Randomly cut springs in a harmonic maple-leaf lattice: the zero-point energy

Atoms of mass 1 on the infinite maple-leaf lattice (the 3.3.3.3.6 tiling, whose bonds form disjoint hexagons, disjoint triangles and dimers) have one displacement x each. A site has 2 hexagon bonds, 2 triangle bonds and 1 dimer bond. A bond costs ½K(x_i − x_j)², with K = 2 (hexagon), 4 (triangle) and 1 (dimer). Independently, with probability 1/5, each bond is removed.
Bound the quantum ground-state energy per atom, e, with ħ = 1.

Bounds and ranges, including those in percent, are rounded outwards (lower ends down, upper ends up). Gaps and other percentages come from the printed bounds.

Let ξ = 1 or 0 be the factor on a bond's stiffness, so that ξ_k = ⟨ξᵏ⟩ = 0.8 for every k ≥ 1. With D the force-constant matrix in mass-weighted coordinates, e = ½ tr √D per atom. This is 1.71524 to 1.71530 if every ξ = 1, and 0 if every ξ = 0. It is jointly concave in the ξ's and, as a trace norm, jointly convex in their square roots. By Jensen's inequality, the uniform crystal with ξ = 0.8 gives e ≤ 1.535, and that with ξ = 0.64 = ⟨√ξ⟩² gives e ≥ 1.372. The latter is also the energy of two pure domains, up to rounding.

At most μ₀ = 1 mode per atom can have ω > 0. The moments μ_k = tr Dᵏ per atom are sums over closed walks on the springs. Staying on one has the weight K(1/m_i + 1/m_j), and stepping to another at the same atom ±K/m. Using one bond j times brings a factor ξ_j:
μ₁ = 13ξ₁ = 10.4
μ₂ = 82ξ₂ + 128ξ₁² = 147.52
μ₃ = 580ξ₃ + 2328ξ₁ξ₂ + 712ξ₁³ = 2318.464
μ₄ = 4360ξ₄ + 21440ξ₁ξ₃ + 10224ξ₂² + 28096ξ₁²ξ₂ + 192ξ₁⁴ = 38216.7552
μ₅ = 33808ξ₅ + 198880ξ₁ξ₄ + 191600ξ₂ξ₃ + 335280ξ₁²ξ₃ + 301200ξ₁ξ₂² + 133120ξ₁³ξ₂ − 29760ξ₁⁵ = 647605.5552

Now 2e sums ω over the modes, and μ_k sums ω²ᵏ. By Hölder's inequality, e ≤ ½√(μ₀μ₁) ≤ 1.6125 and e ≥ ½√(μ₁³/μ₂) ≥ 1.3806. Polynomials that are nonnegative for ω ≥ 0 and have no odd power beyond ω, summed over the modes, do better:
(ω − 2)²(ω − 4)²(ω² + 12ω + 44) = ω⁶ − 48ω⁴ + 1200ω² − 3456ω + 2816 ≥ 0, so 6912e ≤ 2816μ₀ + 1200μ₁ − 48μ₂ + μ₃, or e ≤ 1.5240.
ω(ω − 3)²(ω − 4)²(61ω³ + 854ω² + 4309ω + 8232) = 61ω⁸ − 3194ω⁶ + 64621ω⁴ − 762480ω² + 1185408ω ≥ 0, so 2370816e ≥ 762480μ₁ − 64621μ₂ + 3194μ₃ − 61μ₄, or e ≥ 1.4639.

Such polynomials with n double roots need the moments up to μ_2n, and the best roots are Gauss nodes. The moments are exact, from an expansion in the fluctuations of ξ with the listed number of terms.
n | μ_2n/μ_(2n−1) | terms | e ≥ | e ≤ | gap/upper bound | seconds from n − 1 to n
2 | 16.5 | 155 | 1.469 | 1.524 | 3.6% | 0.002
3 | 17.3 | 1353 | 1.4897 | 1.5129 | 1.5% | 0.005
4 | 17.7 | 11065 | 1.4986 | 1.5093 | 0.71% | 0.03
5 | 18.0 | 87355 | 1.5018 | 1.5082 | 0.42% | 0.3
6 | 18.3 | 676863 | 1.5037 | 1.5076 | 0.26% | 4
In all, 1.5037 ≤ e ≤ 1.5076.

The random mixture lies 9.5% to 9.9% above two pure domains. At other probabilities, with n = 5:
probability | μ₁ | μ₂ | e ≥ | e ≤ | excess over domains
0.1 | 11.7 | 177.48 | 1.6107 | 1.6158 | 4.3% to 4.7%
0.25 | 9.75 | 133.5 | 1.4439 | 1.4512 | 12.2% to 12.9%
0.5 | 6.5 | 73 | 1.1034 | 1.1231 | 28.6% to 31.0%
0.75 | 3.25 | 28.5 | 0.6305 | 0.6396 | 47.0% to 49.2%
0.9 | 1.3 | 9.48 | 0.26836 | 0.26910 | 56.4% to 56.9%